24 free fermions in a floor plan of eleven rectangles

· A B ·
C D E F
G H I J
K · · ·

The lettered columns are 2, 1, 1 and 2 wide, and the rows, from the top, 2, 1, 2 and 2 high. Spinless fermions fill the lowest 24 levels λₙ of the continuum −∇² in their union, which has hard walls. Bound each level and the total energy. How sharp is Yang's inequality?

Bounds are rounded outwards (lower ones down, upper ones up). Gaps and percentages come from the printed bounds.

With area 26, the Li–Yau bound on the sum is 2π×24²/26 ≥ 139.1. Cutting the region into rectangles, and freeing each side that isn't entirely wall, lowers every level. A rectangle's levels are π² times the sum of (half-waves/length)² along x and y:

piece | size | hard on | levels/π²
AB | 2×2 | left, right, top | (1/2)² + (1/4)² = 5/16; (1/2)² + (3/4)² = 13/16; 1 + (1/4)² = 17/16; too high: 1 + (3/4)² = 25/16
CG | 2×3 | left, top | (1/4)² + (1/6)² = 13/144; (1/4)² + (1/2)² = 5/16; (3/4)² + (1/6)² = 85/144; (1/4)² + (5/6)² = 109/144; (3/4)² + (1/2)² = 13/16; (3/4)² + (5/6)² = 181/144; too high: (1/4)² + (7/6)² = 205/144
DEFHIJ | 4×3 | right, bottom | (1/8)² + (1/6)² = 25/576; (3/8)² + (1/6)² = 97/576; (1/8)² + (1/2)² = 17/64; (3/8)² + (1/2)² = 25/64; (5/8)² + (1/6)² = 241/576; (5/8)² + (1/2)² = 41/64; (1/8)² + (5/6)² = 409/576; (7/8)² + (1/6)² = 457/576; (3/8)² + (5/6)² = 481/576; (7/8)² + (1/2)² = 65/64; (5/8)² + (5/6)² = 625/576; (9/8)² + (1/6)² = 745/576; too high: (1/8)² + (7/6)² = 793/576
K | 2×2 | left, right, bottom | (1/2)² + (1/4)² = 5/16; (1/2)² + (3/4)² = 13/16; 1 + (1/4)² = 17/16; too high: 1 + (3/4)² = 25/16

Hard partitions raise every level:

piece | size | levels/π²
AB, K | 2×2 | (1/2)² + (1/2)² = 1/2; (1/2)² + 1 = 5/4; 1 + (1/2)² = 5/4; too high: 1 + 1 = 2
CDEFGHIJ | 6×3 | (1/6)² + (1/3)² = 5/36; (1/3)² + (1/3)² = 2/9; (1/2)² + (1/3)² = 13/36; (1/6)² + (2/3)² = 17/36; (1/3)² + (2/3)² = 5/9; (2/3)² + (1/3)² = 5/9; (1/2)² + (2/3)² = 25/36; (5/6)² + (1/3)² = 29/36; (2/3)² + (2/3)² = 8/9; (1/6)² + 1 = 37/36; (1/3)² + 1 = 10/9; 1 + (1/3)² = 10/9; (5/6)² + (2/3)² = 41/36; (1/2)² + 1 = 5/4; (2/3)² + 1 = 13/9; 1 + (2/3)² = 13/9; (7/6)² + (1/3)² = 53/36; (5/6)² + 1 = 61/36; too high: (1/6)² + (4/3)² = 65/36

Crouzeix–Raviart levels μₙ on triangles of diameter at most h give 1/λₙ ≤ 1/μₙ + (0.1893h)² (Liu). This proves λ₃₀ ≥ 18.2, which lets the Lehmann–Goerisch method turn 29 piecewise polynomial Ritz functions into lower bounds. Level by level, there are four lower bounds and two upper ones:

n | ≥ cut | ≥ enclosing 6×7 box | ≥ Liu | ≥ Lehmann | ≤ Ritz | ≤ partitioned
1 | 0.42 | 0.47 | 1.14 | 1.15518 | 1.15519 | 1.38
2 | 0.89 | 1.07 | 2.00 | 2.01295 | 2.01297 | 2.20
3 | 1.66 | 1.29 | 2.80 | 2.82475 | 2.82477 | 3.57
4 | 2.62 | 1.90 | 3.45 | 3.47323 | 3.47325 | 4.67
5 | 3.08 | 2.08 | 3.77 | 3.79540 | 3.79541 | 4.94
6 | 3.08 | 2.66 | 4.73 | 4.75977 | 4.75978 | 4.94
7 | 3.08 | 2.90 | 5.16 | 5.20732 | 5.20734 | 5.49
8 | 3.85 | 3.27 | 5.40 | 5.43239 | 5.43240 | 5.49
9 | 4.12 | 3.49 | 6.15 | 6.19772 | 6.19773 | 6.86
10 | 5.82 | 4.28 | 7.61 | 7.69436 | 7.69439 | 7.96
11 | 6.32 | 4.31 | 7.73 | 7.80025 | 7.80027 | 8.78
12 | 7.00 | 4.58 | 8.02 | 8.11426 | 8.11430 | 10.15
13 | 7.47 | 5.19 | 8.67 | 8.76864 | 8.76867 | 10.97
14 | 7.83 | 5.30 | 9.92 | 10.06180 | 10.06190 | 10.97
15 | 8.01 | 5.69 | 10.37 | 10.49322 | 10.49330 | 11.25
16 | 8.01 | 6.13 | 10.66 | 10.78400 | 10.78415 | 12.34
17 | 8.01 | 6.19 | 10.98 | 11.10833 | 11.10843 | 12.34
18 | 8.24 | 7.05 | 11.51 | 11.65126 | 11.65133 | 12.34
19 | 10.02 | 7.50 | 11.57 | 11.71599 | 11.71608 | 12.34
20 | 10.48 | 7.52 | 12.18 | 12.33687 | 12.33708 | 12.34
21 | 10.48 | 7.60 | 13.01 | 13.20723 | 13.20739 | 14.26
22 | 10.70 | 7.65 | 13.86 | 14.06123 | 14.06182 | 14.26
23 | 12.40 | 8.34 | 14.21 | 14.42627 | 14.42702 | 14.54
24 | 12.76 | 8.66 | 14.53 | 14.78601 | 14.78666 | 16.73

Below, bracketing sums the cut and partitioned columns, and the finer Liu row and the last row sum theirs. The other rows are separate runs. Rows with a polynomial degree use Lehmann–Goerisch and Ritz, on meshes that are plain or graded towards the re-entrant corners. Liu's totals are compared with the last upper bound.

method | size | total ≥ | total ≤ | gap/upper | time
bracketing | 4 and 3 pieces | 156 | 222 | 30% | –
Liu, h = 0.56 | 526 edges | 171.4 | – | 15% | 70 ms
Liu, h = 0.14 | 8728 edges | 199.4 | – | 1.2% | 1.4 s
degree 2 | 159 functions | no bound, as Ritz value 29 is 19.66 | 211.5 | – | 10 ms
degree 3 | 376 functions | 196.5 | 202.8 | 3.1% | 60 ms
degree 3, graded | 682 functions | 198.5 | 202.5 | 2.0% | 90 ms
degree 5, graded | 2826 functions | 201.8684 | 201.8717 | 0.0016% | 0.3 s

In the plane, Yang's second inequality limits each level to three times the mean of those before it. For n = 2 to 24, the Ritz values make that at most 3.47, 4.76, 6.00, 7.10, 7.96, 9.02, 9.96, 10.8, 11.7, 12.8, 13.8, 14.7, 15.6, 16.6, 17.6, 18.5, 19.4, 20.3, 21.1, 21.9, 22.7, 23.6, 24.5. It comes closest at n = 10, where Lehmann's bound is 66% of the limit.